Classical Heisenberg spins on the triangular lattice, with J₁, J₄ and J₅

The infinite triangular lattice consists of the integer points (x, y), with metric R² = x² + xy + y². Each site has a classical unit vector S in three dimensions, and H = Σ J Sᵢ·Sⱼ, counting each pair once, with couplings labelled by symmetry class.

class | R² | example | pairs per site
1 | 1 | (0,0) to (1,0) | 3
4 | 7 | (0,0) to (2,1) | 6
5 | 9 | (0,0) to (3,0) | 3

Bound the ground-state energy per site, E₀, for (J₁, J₄, J₅) = (−4, 1, 1), (1, 1, 1), (−20, 3, −2) and (4, −4, −3).

Decimal bounds are rounded outwards (lower ones down, upper ones up). The field that saturates the spins is rounded up, and gaps come from the printed bounds.

The Luttinger–Tisza method relaxes |S| = 1 on every site to ⟨|S|²⟩ = 1 on average. The energy is then a quadratic form in Fourier modes, so E₀ ≥ min λ(k), where λ is Λ = ½ Σ J e^(ik·r), summed over the separations r. Here k·r = ux + vy.
Λ = J₁(cos u + cos(u−v) + cos v) + J₄(cos(3u−v) + cos(3u−2v) + cos(2u+v) + cos(2u−3v) + cos(u+2v) + cos(u−3v)) + J₅(cos 3u + cos(3u−3v) + cos 3v)

Symmetric points of the zone give:
k₁ = (0°, 0°): 3J₁ + 6J₄ + 3J₅
k₂ = (180°, 0°): −J₁ − 2J₄ − J₅
k₃ = (−120°, 120°): (6J₅ − 3J₁ − 6J₄)/2

For (−4, 1, 1), in terms of each class's mean C = ⟨Sᵢ·Sⱼ⟩, the energy per site is E = −12C₁ + 6C₄ + 3C₅ ≥ −21. A squared sum of the spins a, b, c, … of a cluster is never negative, and averaging it over the cluster's symmetry images constrains these means. Brackets give the classes of its pairs. Elaborate squares can do better than simple ones, but are listed only where they match the best bound from λ.
On the 5-site cluster a (0,−1), b (0,0), c (1,0), d (2,0), e (0,1) [ab, bc, be, cd, ce in class 1; ac, de in a further class 2, with R² = 3; ae, bd in a further class 3, with R² = 4; ad in 4], L₁ = ⟨|a − b − c + d + e|²⟩ = 5 − 6C₁ + 2C₄ ≥ 0.
On the equilateral triangle a (3,0), b (0,1), c (1,3) [all pairs in class 4], ⟨|a + b + c|²⟩ = 3 + 6C₄, so L₂ = 1 + 2C₄ ≥ 0.
On (0,0), (3,0), (0,3) [all pairs in class 5], ⟨|a + b + c|²⟩ = 3 + 6C₅, so L₃ = 1 + 2C₅ ≥ 0. So E + 25/2 = 2L₁ + L₂ + (3/2)L₃ ≥ 0.
In floating point, λ = −3, 1, 6 at the symmetric points. A numerical search suggests the line k = (2q, q). Along it, with t = cos q, λ = 32t⁶ + 32t⁵ − 32t⁴ − 32t³ − 6t² − 2t + 5, which is least at t = 0.8293. The least found is −11.2103, at k = (68°, 34°). A grid of N steps along each reciprocal period misses at most B(2π/N)²/8, where B sums bounds on Λ's second derivatives in those phases. With B = 108, the grids N = 8, 64, 8192 (refined only where needed, in interval arithmetic) have the least λ = −10.0711, −11.2094, −11.2103, and so prove E₀ ≥ −18.4, −11.34, −11.2104.
Coplanar spins at azimuth k·r on the site at r, with k = (68°, 34°), all at polar angle 90° (as whenever none is given), have C = (0.677561, −0.291703, −0.443123) and E ≤ −11.2103. So −11.2104 ≤ E₀ ≤ −11.2103. Relative to the size of the upper bound, the gaps were 87% (bonds), 12% (squares) and 0.00089% (Luttinger–Tisza, all from the grid and rounding). The lower bound used only ⟨|S|²⟩ = 1, so it holds for every mode. The uniform mode has eigenvalue −3, so at magnetization M, E ≥ −11.2104 + 8.2104M², and a field h ≥ 16.43, which adds −hM, saturates the spins.

For (1, 1, 1), E = 3C₁ + 6C₄ + 3C₅ ≥ −12.
On the parallelogram a (0,−1), b (−1,0), c (2,0), d (1,1) [ab, cd in 1; ac, ad, bd in 4; bc in 5], ⟨|a + b + c + d|²⟩ = 4 + 4C₁ + 6C₄ + 2C₅, so L₄ = 2 + 2C₁ + 3C₄ + C₅ ≥ 0. So E + 9/2 = (3/4)L₂ + (3/4)L₃ + (3/2)L₄ ≥ 0.
Here λ = 12, −4, −3/2 at the symmetric points. The least found is −4, at k₂. With B = 96, the grids N = 8, 64, 8192 each have the least λ = −4, and so prove E₀ ≥ −11.5, −4.12, −4.0001.
Collinear spins with k = (180°, 0°) have C = (−1/3, −1/3, −1/3) and E = −4. So −4.0001 ≤ E₀ ≤ −4. The gaps were 200% (bonds), 13% (squares) and 0.0025% (Luttinger–Tisza, all from the grid and rounding).

For (−20, 3, −2), E = −60C₁ + 18C₄ − 6C₅ ≥ −84.
On a (0,0), b (3,0), c (0,1), d (1,1) [ac, cd in 1; ad, bd in 2; bc in 4; ab in 5], ⟨|b + c − a − d|²⟩ = 4 − 4C₁ + 2C₄ − 2C₅, so L₅ = 2 − 2C₁ + C₄ − C₅ ≥ 0. So E + 54 = 6L₁ + 6L₅ + 12(1 − C₁) ≥ 0.
Here λ = −48, 16, 15 at the symmetric points. A numerical search suggests the line k = (q, 0). Along it, with t = cos q, λ = 8t³ + 12t² − 40t − 28, which is least at t = 0.8844. The least found is −48.4561, at k = (27.8°, 0°). With B = 320, the grids N = 8, 64, 8192 have the least λ = −48, −48.4559, −48.4561, and so prove E₀ ≥ −72.7, −48.85, −48.4562.
Coplanar spins with k = (27.8°, 0°) have C = (0.923054, 0.521495, 0.409958) and E ≤ −48.4560. So −48.4562 ≤ E₀ ≤ −48.4560. The gaps were 73% (bonds), 11% (squares) and 0.00041% (Luttinger–Tisza, all from the grid and rounding).

For (4, −4, −3), E = 12C₁ − 24C₄ − 9C₅ ≥ −45.
On the sites of L₄, ⟨|c + d − a − b|²⟩ = 4 + 4C₁ − 6C₄ − 2C₅, so L₆ = 2 + 2C₁ − 3C₄ − C₅ ≥ 0. So E + 21 = 6L₆ + 6(1 − C₄) + 3(1 − C₅) ≥ 0.
Here λ = −21, 7, −3 at the symmetric points. The least found is −21, at k₁.
Collinear spins with k = (0°, 0°) have C = (1, 1, 1) and E = −21. So E₀ = −21. The gaps were 114% (bonds) and 0 (squares).